Comparing four minima of two electrons on charges 1, 1/3, 1/3 and 1/3

Two electrons move in the continuum around fixed charges 1, 1/3, 1/3 and 1/3. In atomic units Ĥ has their kinetic energy and all Coulomb energies, including C/R among the centres. E(R) is the lowest level of the symmetry named:
(a) X(1), X(2), X(3) and X(4) lie on a line in that order, with spacing R, with charges (1, 1/3, 1/3, 1/3): ¹Σ⁺ (totally symmetric) of C∞v
(b) X(1), X(2), X(3) and X(4) lie on a line in that order, with spacing R, with charges (1/3, 1, 1/3, 1/3): ¹Σ⁺ (totally symmetric) of C∞v
(c) X(2), X(3) and X(4) form an equilateral triangle, at a distance R from X(1) at its centre, with charges (1, 1/3, 1/3, 1/3): ¹A₁′ of D3h
(d) X(1), X(2), X(3) and X(4) form a regular tetrahedron of edge R, with charges (1, 1/3, 1/3, 1/3): ¹A₁ of C3v
How do their minima over R compare?

Bounds are rounded outwards (lower ones down, upper ones up). Differences between minima and their percentages come from the printed bounds.

At sizes chosen from an uncertified scan of each curve, correlated Gaussians give upper bounds. Lower bounds come from Bazley's projection of the repulsion, or from Temple's inequality weighted by the inverse kinetic energy, with Bazley's bound on the next level of the same symmetry. Near each minimum:

curve | C | enclosures of E at sizes R
(a) | 2·(1/9)/1 + (1/3)/1 + (1/9)/2 + (1/3)/2 + (1/3)/3 ≈ 0.889 | [−0.7273282, −0.7273147] at 1.467, [−0.7273505, −0.7273375] at 1.48, [−0.7273272, −0.7273142] at 1.502
(b) | (1/9)/1 + 2·(1/3)/1 + (1/9)/2 + (1/3)/2 + (1/9)/3 ≈ 1.037 | [−0.7750072, −0.7749965] at 1.625, [−0.7750334, −0.7750209] at 1.64, [−0.7750081, −0.7749971] at 1.66
(c) | 3·(1/3)/1 + 3·(1/9)/1.732 ≈ 1.192 | [−0.81381139, −0.81380752] at 1.741, [−0.81382072, −0.81381616] at 1.75, [−0.81381271, −0.81380860] at 1.761
(d) | 3·(1/9)/1 + 3·(1/3)/1 ≈ 1.333 | [−0.81236348, −0.81236140] at 1.839, [−0.81236640, −0.81236450] at 1.85, [−0.81236259, −0.81236080] at 1.854

Scaling lengths by R turns R²Ĥ into a kinetic energy plus R times a fixed potential, so R²E is concave and lies above its chords. The chords through those sizes bound the minimum, and chords through further ones, which are not listed, show that E is higher in the rest of the range given. Where that range is open at one end or both, bounds without the electrons' repulsion cover what remains. A minimum over less than all R may be only local.

curve | sizes solved | range | R at the minimum | minimum | above (c)
(a) | 15 | R ≤ 12 | 1.467 to 1.502 | [−0.727380, −0.7273375] | [0.08643616, 0.0864877] (±0.030%)
(b) | 14 | R ≤ 9.5 | 1.625 to 1.66 | [−0.775051, −0.7750209] | [0.03876516, 0.0388043] (±0.050%)
(c) | 14 | R ≤ 8 | 1.741 to 1.761 | [−0.8138252, −0.81381616] | —
(d) | 14 | R ≤ 8.5 | 1.839 to 1.854 | [−0.8123723, −0.81236450] | [0.00144386, 0.00146070] (±0.58%)

The minima are ordered (c) < (d) < (b) < (a). At R = 1.75, (c) is at least 0.00144386 below each of the others anywhere in its range. Nothing is proved about other shapes.